A ring of 23 squares around 2/5 of a flux quantum

· · A · · · ·
B C D E F G ·
H I ○ ○ J K ·
L M N ○ ○ O P
Q R S T U V W

A flux f = 2/5 threads the hole ○, and the lettered unit squares are field-free, with Neumann walls. Bound the lowest eigenvalue λ₁ of the continuum magnetic Laplacian.

Bounds, including those on the difference between two levels, are rounded outwards (lower ones down, upper ones up). Gaps and that difference come from the printed bounds.

For an upper bound, let ψ have constant modulus, and let its phase change only across the strips from the hole to the outside: E, T and U of length 1; AD, FJ, HI, JK, NS and OP of length 2; LMN of length 3. They cross at right angles in J and N, and add like resistors, to Σ1/length = 19/3, so λ₁ ≤ (4π/5)²/(23×19/3) ≤ 0.0434.

From below, split ψ into its means on the squares and a remainder, which costs at least π². That gives 1/λ₁ ≤ 1/a + 1/π², where a is the lowest level of the squares' graph Laplacian, with the phase 4π/5 on ST. Less 0.0242, that matrix has these Gaussian pivots:

square | neighbours | diagonal | pivot
A | D | 0.9758 | 0.976
B | C H | 1.9758 | 1.976
C | B D I | 2.9758 | 2.470
D | A C E | 2.9758 | 1.546
E | D F | 1.9758 | 1.329
F | E G J | 2.9758 | 2.223
G | F K | 1.9758 | 1.526
H | B I L | 2.9758 | 2.320
I | C H M | 2.9758 | 1.666
J | F K | 1.9758 | 1.379
K | G J O | 2.9758 | 1.087
L | H M Q | 2.9758 | 2.343
M | I L N R | 3.9758 | 2.574
N | M S | 1.9758 | 1.587
O | K P V | 2.9758 | 2.037
P | O W | 1.9758 | 1.485
Q | L R | 1.9758 | 1.382
R | M Q S | 2.9758 | 1.294
S | N R T | 2.9758 | 0.856
T | S U | 1.9758 | 0.808
U | T V | 1.9758 | 0.738
V | O U W | 2.9758 | 1.306
W | P V | 1.9758 | 0.0027

All 23 are positive, so a > 0.0242 and λ₁ ≥ 0.0241. On Crouzeix–Raviart triangles of diameter h:

h | edges | Liu's bound | linear Ritz | gap/Ritz | time
1 | 155 | 0.0261 | 0.0322 | 19% | 30 ms
1/2 | 586 | 0.0276 | 0.0301 | 8.3% | 50 ms
1/4 | 2276 | 0.02836 | 0.02933 | 3.3% | 90 ms
1/8 | 8968 | 0.02864 | 0.02903 | 1.3% | 0.5 s

Given Liu's bound on a higher level, Lehmann–Goerisch with quartic elements encloses two.

f | graph bound | given | λ₁ | λ₂ | strips' bound
1/10 | 0.00156 | λ₃ ≥ 0.268 | 0.001868 to 0.001869 | 0.1263 to 0.1264 | 3π²/10925 ≤ 0.00272
1/5 | 0.00625 | λ₃ ≥ 0.293 | 0.007437 to 0.007439 | 0.1082 to 0.1083 | 12π²/10925 ≤ 0.0109
3/10 | 0.0138 | λ₃ ≥ 0.323 | 0.01657 to 0.01658 | 0.08691 to 0.08693 | 27π²/10925 ≤ 0.0244
2/5 | 0.0241 | λ₃ ≥ 0.353 | 0.02883 to 0.02884 | 0.06646 to 0.06648 | 48π²/10925 ≤ 0.0434
9/20 | 0.0297 | λ₃ ≥ 0.363 | 0.03547 to 0.03548 | 0.05769 to 0.05770 | 243π²/43700 ≤ 0.0549
1/2 | 0.0329 | λ₃ ≥ 0.367 | 0.03947 to 0.03948 | 0.05297 to 0.05299 | 3π²/437 ≤ 0.0678

At f = 1/2 they avoid crossing by 0.0134 to 0.0136, and the lower quartic state has these probabilities, in percent and uncertified:

   ·    ·  5.7    ·    ·    ·    ·
 8.1  7.3  5.5  3.3  1.5  0.9    ·
 8.3  7.8    ○    ○  0.9  0.4    ·
 8.3  7.8  6.9    ○    ○ <0.1 <0.1
 8.3  7.6  6.1  3.6  1.3  0.3  0.1